A parabolic quantum dot with Rashba coupling in a magnetic field

An electron in the continuum plane has H = ½π² + 4.5r² + 1.5(σ_xπ_y − σ_yπ_x), with π = p + 1.25(−y, x) for a field B = 2.5, Pauli matrices σ and ħ = m = e = 1. Enclose E, the lowest level with J = L_z + σ_z/2 = −1/2.

Bounds, including intermediate ones, are rounded outwards (lower ones down, upper ones up). Relative gaps and percentages come from the printed numbers.

The Fock–Darwin frequencies are Ω = √(9 + 1.5625) = 3.25 and Ω ± B/2 = 4.5 and 2. With n₊ and n₋ circular quanta, L_z = n₊ − n₋ and the energy is 3.25 + 4.5n₊ + 2n₋. The coupling raises n₊ while turning ↑ to ↓, with the squared element (1.5·4.5)²(n₊ + 1)/3.25 = (729/52)(n₊ + 1), and raises n₋ while turning ↓ to ↑, with (36/13)(n₋ + 1). The sector is a chain with energies aᵢ and bonds bᵢ from i to i + 1:
i | n₊, n₋, spin | aᵢ | bᵢ²
0 | 0, 0, ↓ | 3.25 | 36/13
1 | 0, 1, ↑ | 5.25 | 729/52
2 | 1, 1, ↓ | 9.75 | 72/13
3 | 1, 2, ↑ | 11.75 | 729/26
4 | 2, 2, ↓ | 16.25 | 108/13
5 | 2, 3, ↑ | 18.25 | 2187/52
6 | 3, 3, ↓ | 22.75 | 144/13
7 | 3, 4, ↑ | 24.75 | 729/13
8 | 4, 4, ↓ | 29.25 | 180/13
9 | 4, 5, ↑ | 31.25 | 3645/52

Read as a gauge field, the coupling costs 2.25, and the diamagnetic inequality gives H ≥ 3 − 2.25 = 0.75. Completing a square on each mode instead leaves 3.25 − 81/26 for ↑ and 3.25 − 18/13 for ↓, so H ≥ 7/52.

Cutting the chain gives upper bounds. For lower bounds, Cauchy–Schwarz trades each bond b of the tail for shifts −w and −b²/w of its two sites. If the tail then stays above ε, there are at most as many levels below ε as negative pivots dᵢ = aᵢ − ε − bᵢ²/dᵢ₊₁.

Keep 4 sites, with w alternating between 2.2 and 0.58 from b₃ on. Site 4 becomes 16.25 − 0.58 − (729/26)/2.2 ≥ 2.925, and site 5 becomes 18.25 − 2.2 − (108/13)/0.58 ≥ 1.726. Every two sites these rise by 0.13 and 1.7. At ε = 1.639:
  d₃ = 10.111 − 2.2 ≈ 7.911
  d₂ = 8.111 − (72/13)/7.911 ≈ 7.410904
  d₁ = 3.611 − (729/52)/7.410904 ≈ 1.719297
  d₀ = 1.611 − (36/13)/1.719297 ≈ 0.00032
With no negative pivots, E ≥ 1.639. The plain cut at ε = 1.656 has
  d₃ = 10.094
  d₂ = 8.094 − (72/13)/10.09 ≈ 7.545
  d₁ = 3.594 − (729/52)/7.545 ≈ 1.736
  d₀ = 1.594 − (36/13)/1.736 ≈ −0.0012
With one negative pivot, E ≤ 1.656.

Keep 8 sites, with w alternating between 2.2 and 0.51 from b₇ on. Site 8 becomes 29.25 − 0.51 − (729/13)/2.2 ≥ 3.25048951, and site 9 becomes 31.25 − 2.2 − (180/13)/0.51 ≥ 1.90067873. Every two sites these rise by 0.13 and 1.1. At ε = 1.64104809:
  d₇ = 23.10895191 − 2.2 ≈ 20.9089519
  d₆ = 21.10895191 − (144/13)/20.9089519 ≈ 20.579182502
  d₅ = 16.60895191 − (2187/52)/20.579182502 ≈ 14.565251083
  d₄ = 14.60895191 − (108/13)/14.565251083 ≈ 14.0385743545
  d₃ = 10.10895191 − (729/26)/14.0385743545 ≈ 8.1117076863
  d₂ = 8.10895191 − (72/13)/8.1117076863 ≈ 7.42617810297
  d₁ = 3.60895191 − (729/52)/7.42617810297 ≈ 1.72113955554
  d₀ = 1.60895191 − (36/13)/1.72113955554 ≈ 0.0000000035
With no negative pivots, E ≥ 1.64104809. The plain cut at ε = 1.64104835 has
  d₇ = 23.10895165
  d₆ = 21.10895165 − (144/13)/23.109 ≈ 20.62962
  d₅ = 16.60895165 − (2187/52)/20.62962 ≈ 14.570247
  d₄ = 14.60895165 − (108/13)/14.570247 ≈ 14.0387697
  d₃ = 10.10895165 − (729/26)/14.0387697 ≈ 8.1117352
  d₂ = 8.10895165 − (72/13)/8.1117352 ≈ 7.42618016
  d₁ = 3.60895165 − (729/52)/7.42618016 ≈ 1.7211398185
  d₀ = 1.60895165 − (36/13)/1.7211398185 ≈ −0.000000011
With one negative pivot, E ≤ 1.64104835.

In exact arithmetic, with gaps relative to the oscillator energy 3.25:
sites | first w | lower | upper | relative gap | seconds
1 | 1.8 | 1.4 | 3.3 | 0.58 | 0.03
2 | 2.2 | 1.48 | 2.31 | 0.26 | 0.04
3 | 0.7 | 1.637 | 1.710 | 0.022 | 0.04
4 | 2.2 | 1.639 | 1.656 | 0.0052 | 0.05
5 | 0.58 | 1.64103 | 1.64176 | 2.2e-4 | 0.04
6 | 2.2 | 1.641040 | 1.641139 | 3.0e-5 | 0.04
8 | 2.2 | 1.64104809 | 1.64104835 | 8.0e-8 | 0.05

The eigenstate's weights on sites 0 to 7 are about 0.4555, 0.4258, 0.1082, 0.0091, 0.0013, 5.1e-5, 5.0e-6 and 1.3e-7 (uncertified). They give ⟨σ_z⟩ ≈ −0.130. Second-order perturbation theory from site 0 gives 3.25 − (36/13)/2 ≈ 1.865, which is above the best upper bound by 6.9% of 3.25.

The lowest level at six values of J:
J | without the coupling | lower | upper
3/2 | 7.75 | 4.12623 | 4.12624
1/2 | 3.25 | 1.02511 | 1.02512
−1/2 | 3.25 | 1.64104 | 1.64105
−3/2 | 5.25 | 2.99701 | 2.99702
−5/2 | 7.25 | 4.49624 | 4.49625
−7/2 | 9.25 | 6.07077 | 6.07078
Of these, J = 1/2 is the lowest. Any other J has n₊ ≥ 2 or n₋ ≥ 4, so its quanta carry at least 8. Completing squares with a share 0.6 of that energy absorbs the coupling, and leaves at least 3.25 + 0.4·8 + min(−(81/26)/0.6, −(18/13)/0.6) ≥ 1.257, so J = 1/2 is the ground state.